Three lower bounds compared for a quadratic-plus-quartic potential in three dimensions

(a) A particle in three dimensions has H = −∇² + V with V = r⁴/20 + r²/2 (ħ²/2m = 1). E₀ is its lowest energy with angular momentum ℓ = 2. Bound E₀ by a solvable potential, by a factorization and by Temple's inequality.
(b) As in (a), with ℓ = 3.

Bounds are rounded outwards (lower ones down, upper ones up). Gaps, percentages and ratios of misses come from the rounded numbers as printed.

(a) Writing ψ = r²Yf(r), with Y a spherical harmonic, makes f a radial function in 7 dimensions, with ∇²f = f″ + 6f′/r and weight r⁶.

The harmonic potential V₀ = 81r²/100 has levels eₙ = (9/10)(4n + 7). Since
  V − V₀ + 31/64 = r⁴/20 − 31r²/100 + 31/64 = (1/20)(r² − 31/10)² + 31/8000 ≥ 0
min–max gives E₀ ≥ 63/10 − 31/64 = 1861/320.

For real W(r), integrating ‖f′ + Wf‖² by parts gives H = A†A + U, with A = d/dr + W and U = V + div W − W², where div W = W′ + 6W/r (it is enough to treat f that vanish near r = 0). As A†A ≥ 0, E₀ ≥ inf U, and a number lies under U if the difference can be written with no negative term. With W = br² + ar, U = (1/20 − b²)r⁴ − 2abr³ + (1/2 − a²)r² + 8br + 7a, and inf U is largest near a = 0.849 and b = 0.0533. For W = r²/20 + 17r/20,
  div W = 2r/5 + 119/20 and W² = r⁴/400 + 17r³/200 + 289r²/400
  U = 19r⁴/400 − 17r³/200 − 89r²/400 + 2r/5 + 119/20
  U − 89/15 = (r − 2)²(19r²/400 + 5r/48 + 1/240) + r³/1200 ≥ 0
so E₀ ≥ 89/15 > 5.9333.

Let E₁ be the next level in this sector. The harmonic potential V₀ = r² has levels eₙ = 4n + 7. Since
  V − V₀ + 5/4 = r⁴/20 − r²/2 + 5/4 = (1/20)(r² − 5)² ≥ 0
min–max gives E₁ ≥ 11 − 5/4 = 39/4. If E₁ ≥ ρ, then (H − E₀)(H − ρ) ≥ 0, so a state of mean energy η < ρ and variance σ² gives Temple's bounds η − σ²/(ρ − η) ≤ E₀ ≤ η.

For f = φ = e^(−r²/2), (H − 7)f = (r⁴/20 − r²/2)φ. Averaging over the normalized φ², ⟨rⁿ⁺²⟩/⟨rⁿ⟩ = (n + 7)/2, so ⟨r²⟩ = 7/2, ⟨r⁴⟩ = 63/4, ⟨r⁶⟩ = 693/8 and ⟨r⁸⟩ = 9009/16. Then
  (f, (H − 7)f) = ⟨r⁴/20 − r²/2⟩ = 63/80 − 7/4 = −77/80
  ‖(H − 7)f‖² = ⟨r⁸/400 − r⁶/20 + r⁴/4⟩ = 9009/6400 − 693/160 + 63/16 = 6489/6400
so η = 7 − 77/80 = 483/80 and σ² = 6489/6400 − (77/80)² = 7/80. Thus E₀ ≥ 483/80 − (7/80)/(39/4 − 483/80) > 6.0139.

So 6.0139 ≤ E₀ ≤ 6.0375, a gap of 0.39% of the height above the bottom of the well. Numerically (uncertified) E₀ ≈ 6.02630. On the same scale the lower bounds 5.8156, 5.9333 and 6.0139 miss it by 3.5%, 1.5% and 0.21%, and the upper by 0.19%. Here Temple's inequality comes 0.093/0.0124 = 7.5 times closer than the factorization.

(b) Writing ψ = r³Yf(r), with Y a spherical harmonic, makes f a radial function in 9 dimensions, with ∇²f = f″ + 8f′/r and weight r⁸.

The harmonic potential V₀ = r² has levels eₙ = 4n + 9. Since
  V − V₀ + 5/4 = r⁴/20 − r²/2 + 5/4 = (1/20)(r² − 5)² ≥ 0
min–max gives E₀ ≥ 9 − 5/4 = 31/4.

For real W(r), integrating ‖f′ + Wf‖² by parts gives H = A†A + U, with A = d/dr + W and U = V + div W − W², where div W = W′ + 8W/r (it is enough to treat f that vanish near r = 0). With W = br² + ar, U = (1/20 − b²)r⁴ − 2abr³ + (1/2 − a²)r² + 10br + 9a, and inf U is largest near a = 0.875 and b = 0.0560. For W = r²/16 + 7r/8,
  div W = 5r/8 + 63/8 and W² = r⁴/256 + 7r³/64 + 49r²/64
  U = 59r⁴/1280 − 7r³/64 − 17r²/64 + 5r/8 + 63/8
  U − 7857/1000 = (r − 12/5)²(59r²/1280 + 179r/1600 + 53/24000) + (11/3000)(r − 6/5)² ≥ 0
so E₀ ≥ 7857/1000 = 7.857.

With the same comparison to V₀ = r², min–max gives E₁ ≥ 13 − 5/4 = 47/4.

For f = φ = e^(−r²/2), (H − 9)f = (r⁴/20 − r²/2)φ. Averaging over the normalized φ², ⟨rⁿ⁺²⟩/⟨rⁿ⟩ = (n + 9)/2, so ⟨r²⟩ = 9/2, ⟨r⁴⟩ = 99/4, ⟨r⁶⟩ = 1287/8 and ⟨r⁸⟩ = 19305/16. Then
  (f, (H − 9)f) = ⟨r⁴/20 − r²/2⟩ = 99/80 − 9/4 = −81/80
  ‖(H − 9)f‖² = ⟨r⁸/400 − r⁶/20 + r⁴/4⟩ = 3861/1280 − 1287/160 + 99/16 = 297/256
so η = 9 − 81/80 = 639/80 and σ² = 297/256 − (81/80)² = 27/200. Thus E₀ ≥ 639/80 − (27/200)/(47/4 − 639/80) = 38295/4816 > 7.951.

So 7.951 ≤ E₀ ≤ 7.988, a gap of 0.46% of the height above the bottom of the well. Numerically (uncertified) E₀ ≈ 7.9733. On the same scale the lower bounds 7.750, 7.857 and 7.951 miss it by 2.8%, 1.5% and 0.28%, and the upper by 0.18%. Here Temple's inequality comes 0.1163/0.0223 ≈ 5.2 times closer than the factorization.